Glauber dynamics of the Ising ferromagnet on the stack of kagome layers

Every site of the stack of kagome layers (each site has 4 in-plane bonds and 2 interlayer bonds) has a spin + or −. A configuration's weight has a factor 5/3 per in-plane bond with equal spins and 5/4 per interlayer bond with equal spins. At rate 1 each site is redrawn given the rest. Bound the generator's least nonzero decay rate Δ, for all large periodic systems whose sides are multiples of 6 cells.

All bounds and ranges are rounded outwards (lower limits down, upper ones up).

Dobrushin's bound. A one-site difference between two coupled copies heals at rate 1. It spreads to a neighbour no faster than its influence, the total variation by which it changes that neighbour's law. So Δ ≥ 1 − Σ influence. Throughout, outside neighbours are treated as independent, even if shared or adjacent, which only adds cases. A site's law, as one neighbour (the partner) changes, with one row for each value of its odds:
other neighbours | odds +:− without the partner | P(+) if the partner is +, − | influence (decimals rounded up)
in-plane bond (largest only):
in-plane +++, interlayer −− | 80:27 | 400/481, 16/25 | 0.1917
in-plane ++−, interlayer ++ | 125:48 | 625/769, 25/41 | 0.2030
in-plane ++−, interlayer +− | 5:3 | 25/34, 1/2 | 4/17
in-plane ++−, interlayer −− | 16:15 | 16/25, 16/41 | 256/1025
in-plane +−−, interlayer ++ | 15:16 | 25/41, 9/25 | 256/1025
in-plane +−−, interlayer +− | 3:5 | 1/2, 9/34 | 4/17
in-plane +−−, interlayer −− | 48:125 | 16/41, 144/769 | 0.2030
in-plane −−−, interlayer ++ | 27:80 | 9/25, 81/481 | 0.1917
interlayer bond (largest only):
in-plane ++++, interlayer − | 500:81 | 625/706, 400/481 | 0.0537
in-plane +++−, interlayer + | 125:36 | 625/769, 25/34 | 0.0775
in-plane +++−, interlayer − | 20:9 | 25/34, 16/25 | 81/850
in-plane ++−−, interlayer + | 5:4 | 25/41, 1/2 | 9/82
in-plane ++−−, interlayer − | 4:5 | 1/2, 16/41 | 9/82
in-plane +−−−, interlayer + | 9:20 | 9/25, 9/34 | 81/850
in-plane +−−−, interlayer − | 36:125 | 9/34, 144/769 | 0.0775
in-plane −−−−, interlayer + | 81:500 | 81/481, 81/706 | 0.0537
With the largest influences rounded up, 1 − (4·0.2498 + 2·9/82) is about −0.22, so it fails.

Pairs. Minus the generator is a sum H of projectors hₓ = 1 − (conditional average over site x), which commute unless adjacent, so H² ≥ H + Σ{h,h′} over bonds. Also {h,h′} ≥ −c(h + h′), with c the two sites' maximal correlation given the rest. The largest distinct values:
bond | their odds without each other | joint weights | c²
in-plane | 16:15, 16:15 | [[256,144], [144,225]] | 36864²/(400·369·400·369) = 0.0624
interlayer | 5:4, 5:4 | [[25,16], [16,16]] | 144²/(41·32·41·32) = 81/6724
So the largest c on each bond equals the largest influence, and this gains nothing on Dobrushin.

Clusters. A semidefinite program shares the products in H² among the bonds and the connected sets of k sites, so that each set's Σb{h,h′} + Σah is ≥ 0 for every boundary. Then Δ ≥ 1 − Σa, summed over the sets that contain a site.
k | shapes | boundary cases | Δ ≥ (each a constant) | Δ ≥ (each a depends on the neighbours) | unknowns in the latter | seconds
2 | 2 | 133 | fails (≈ −0.22) | fails (≈ −0.097) | 44 | 0.05
3 | 4 | 2235 | fails (≈ −0.16) | fails (≈ −0.042) | 241 | 4

Upper bound. Δ ≤ ⟨H²⟩/⟨H⟩ for any test function. Take Σεₓuₓ, with u = 1, −1 on +, − and ε of one sign. With dₓ = hₓuₓ, the ratio is 1 + 2Σ_bonds Re(ε*ε′)⟨dd′⟩/Σ_sites |ε|²⟨d²⟩. Each average lies between its extremes over all boundary conditions of a surrounding patch:
patch | ⟨d²⟩ | ⟨dd′⟩ in-plane | ⟨dd′⟩ interlayer | Δ ≤
12 sites (0.03 s) | 0.458 to 0.845 | −0.183 to −0.071 | −0.0801 to −0.0261 | 0.603
14 sites (0.05 s) | 0.468 to 0.835 | −0.18 to −0.073 | −0.0798 to −0.0266 | 0.587
20 sites (1 s) | 0.505 to 0.808 | −0.167 to −0.078 | −0.0776 to −0.0282 | 0.545
Per cell, the last is 1 + (−12·0.078 − 6·0.0282)/(3·0.808). So Δ ≤ 0.545, and none of these lower bounds is positive.